Choosing moments to bound the energy of a six-site cluster with 10 bonds in the Hubbard model

The six sites have one orbital each, and the 10 bonds are 1–2–3–4–5–6, 1–4, 1–5, 1–6, 2–4 and 2–5. The Hamiltonian is H = −Σ tᵢⱼhᵢⱼ + U Σ nᵢ↑nᵢ↓, where hᵢⱼ = Σσ (c†ᵢσ cⱼσ + h.c.) hops along a bond. The hopping tᵢⱼ is 2 on 1–6, 2–3, 3–4 and 5–6, and 1 on the other bonds, with U = 8.

E₀ is the lowest energy of this finite lattice model with seven electrons. Which of 10 families of constraints raise a lower bound on it most cheaply?

Bounds are rounded outwards (lower ones down, upper ones up, after a tiny safety margin that can shift even round values), and in the table of candidates, shares between 1.5% and 2% are rounded down. Unless stated otherwise, gaps and percentages come from the printed numbers.

The one-electron levels are −4.702, −2.372, 1 (twice), 1.702 and 3.372, so seven free electrons leave an open shell, with three in the two orbitals at 1, at a total of −11.15. With the interaction, the best determinant found gives E₀ ≤ 1.844, and a Lanczos vector of spin 3/2 over 300 determinants gives E₀ ≤ 1.035. Their difference, 0.809, serves as the correlation energy.

A ground state chosen with total Sᶻ = ½ makes the matrix ⟨A†B⟩ positive semidefinite for A, B in any list of operators, and has ⟨A†(Σnᵢ − 7)⟩ = ⟨A†(Sᶻ − ½)⟩ = 0, so the least ⟨H⟩ under these conditions is a lower bound. The first list has 1, cᵢσ, nᵢ, nᵢ↑nᵢ↓, cᵢ↑cᵢ↓, the spins Sᵢ and their adjoints. Operators that lead to an impossible sector are set to annihilate the state. Averaging over the eight permutations of the sites that preserve H leaves 62 unknown moments, and the bound is −3.001. No state has the optimal moments found. They make site 3 empty, single and double with probabilities p₀ = 0.000, p₁ = 1.000 and p₂ = 0.000, for which Cauchy–Schwarz limits √(⟨h₂₃⟩² + ⟨h₃₄⟩²) to √(8p₁)(√p₀ + √p₂) = 0.00, yet they have √(1.333² + 1.333²) = 1.89.

At site 1 the equations of motion are
  [c₁↑, H] = −c₂↑ − c₄↑ − c₅↑ − 2c₆↑ + 8n₁↓c₁↑,
  [n₁↓c₁↑, H] = 8n₁↓c₁↑ − (n₁↓c₂↑ − S⁻₁c₂↓ + c†₂↓c₁↑c₁↓) − (n₁↓c₄↑ − S⁻₁c₄↓ + c†₄↓c₁↑c₁↓) − (n₁↓c₅↑ − S⁻₁c₅↓ + c†₅↓c₁↑c₁↓) − 2(n₁↓c₆↑ − S⁻₁c₆↓ + c†₆↓c₁↑c₁↓).
They suggest some of these 10 candidates, each taken together with adjoints, spin-rotated images and i ↔ j:
- Hubbard operators: nᵢ↓cᵢ↑ on the 6 sites
- bond hops: c†ᵢσ cⱼσ′ on the 10 bonds
- bond pairs: cᵢσ cⱼσ′ on the 10 bonds
- spin-dressed electrons: Sᶻᵢcⱼ↑ + S⁻ᵢcⱼ↓ on the 10 bonds
- charge-dressed electrons: nᵢcⱼ↑ on the 10 bonds
- spin twists: Sᵢ×Sⱼ on the 10 bonds
- distant spin dressings: Sᶻᵢcₖ↑ + S⁻ᵢcₖ↓ on the 4 pairs i, k two bonds apart
- distant charge dressings: nᵢcₖ↑ on the 4 pairs i, k two bonds apart
- four-site density matrices: ρ ⪰ 0 on the 13 connected sets of four
- stationarity conditions: ⟨[H, A†B]⟩ = 0, true of any eigenstate, for A and B of the form cᵢ↑ or nᵢ↓cᵢ↑

Each round tries every candidate left. The table gives the share of the remaining gap that it closes, and in brackets the moments that it adds. Of those that close at least 2% and a third of the round's largest share, the best per added moment is kept. A row ends when its family is kept, and too large means over 3500 moments. Nothing tried in round 6 reaches 2%, so we stop there. Figures for sets whose bounds aren't printed use unrounded values.

candidate | round 1 | round 2 | round 3 | round 4 | round 5 | round 6
Hubbard operators | 52% (24)
bond hops | 61% (111) | 31% (103) | 0.5% (76) | 1% (62) | 1% (52) | 0.1% (47)
bond pairs | 25% (67) | 4% (59) | 0% (46) | 2% (36) | 0.4% (36) | 1% (36)
spin-dressed electrons | 0% (99) | 71% (105)
charge-dressed electrons | 17% (90) | 37% (90) | 30% (122)
spin twists | 0% (24) | 0% (24) | 0% (19) | 0% (19) | 0% (19) | 0% (17)
distant spin dressings | 0% (31) | 8% (37) | 8% (75) | 7% (95) | 14% (78)
distant charge dressings | 0% (30) | 1% (36) | 1% (75) | 15% (70)
four-site density matrices | too large | too large | too large | too large | too large | too large
stationarity conditions | 0% (22) | 1.6% (18) | 0.2% (18) | 1% (16) | 1.6% (16) | 1% (16)

round | added | moments | largest block | seconds for the kept set | E₀ ≥ | gap/correlation energy
1 | Hubbard operators | 86 | 6 | 0.05 | −0.896 | 239%
2 | spin-dressed electrons | 191 | 9 | 0.2 | 0.470 | 70%
3 | charge-dressed electrons | 313 | 14 | 0.3 | 0.640 | 49%
4 | distant charge dressings | 383 | 15 | 0.5 | 0.700 | 41%
5 | distant spin dressings | 461 | 17 | 0.7 | 0.746 | 36%

The spin-dressed electrons work together with the Hubbard operators: they raise the bound by under 0.001 in round 1, but by 1.366 in round 2. Once the Hubbard operators are in, the gain from bond hops falls from 2.462 to 0.590. Leaving one family out of the final set multiplies its gap by 5.4 (Hubbard operators), 3.7 (spin-dressed electrons), 1.75 (charge-dressed electrons), 1.27 (distant charge dressings) and 1.16 (distant spin dressings).

Here are some uncertified moments of the optima found, beside the symmetry-averaged trial state's. Spin correlations are left out where the energy needn't fix them yet.

moment | round 1 | round 2 | round 5 | trial state
⟨n₁⟩ | 1.146 | 1.161 | 1.158 | 1.155
⟨n₃⟩ | 1.209 | 1.178 | 1.184 | 1.190
⟨n₁↑n₁↓⟩ | 0.163 | 0.191 | 0.189 | 0.192
⟨n₃↑n₃↓⟩ | 0.230 | 0.220 | 0.226 | 0.237
⟨h₁₂⟩ | 0.387 | 0.403 | 0.413 | 0.389
⟨h₁₅⟩ | 0.309 | 0.239 | 0.263 | 0.310
⟨h₁₆⟩ | 0.953 | 0.887 | 0.843 | 0.840
⟨S₁·S₂⟩ | – | −0.091 | −0.112 | 0.072
⟨S₁·S₅⟩ | – | 0.107 | 0.125 | 0.140
⟨S₁·S₆⟩ | – | −0.186 | −0.158 | −0.128

The mean occupations per one-electron orbital, each rounded on its own, are:

level | round 1 | round 2 | round 5 | trial state
−4.702 | 2.000 | 1.927 | 1.909 | 1.925
−2.372 | 1.934 | 1.877 | 1.863 | 1.829
1.000 | 0.991 | 1.041 | 1.026 | 1.000
1.702 | 0.860 | 0.900 | 0.922 | 1.025
3.372 | 0.224 | 0.213 | 0.253 | 0.221

With the multipliers checked in interval arithmetic, the families kept give 0.746 ≤ E₀ ≤ 1.035. For other values of U, here is the bracket with the first list and Hubbard operators, and the share of it that one more family closes. Families that would need 1800 moments or more in the original model are left out.

U | −8 | −2 | 1 | 2 | 4 | 16
E₀ ≤ | −30.722 | −15.493 | −9.155 | −7.284 | −4.273 | 10.211
E₀ ≥ | −32.637 | −16.011 | −9.363 | −7.979 | −5.495 | 7.676
bond hops | 43% | 72% | 59% | 41% | 37% | 26%
bond pairs | 0% | 0% | 4% | 6% | 4% | 4%
spin-dressed electrons | 30% | 43% | 72% | 65% | 70% | 73%
charge-dressed electrons | 44% | 55% | 37% | 27% | 31% | 48%
spin twists | 0% | 0% | 0% | 0% | 0% | 0%
distant spin dressings | 3% | 7% | 12% | 12% | 10% | 7%
distant charge dressings | 5% | 8% | 6% | 3% | 2% | 1%
stationarity conditions | 2% | 1% | 1% | 2% | 2% | 1%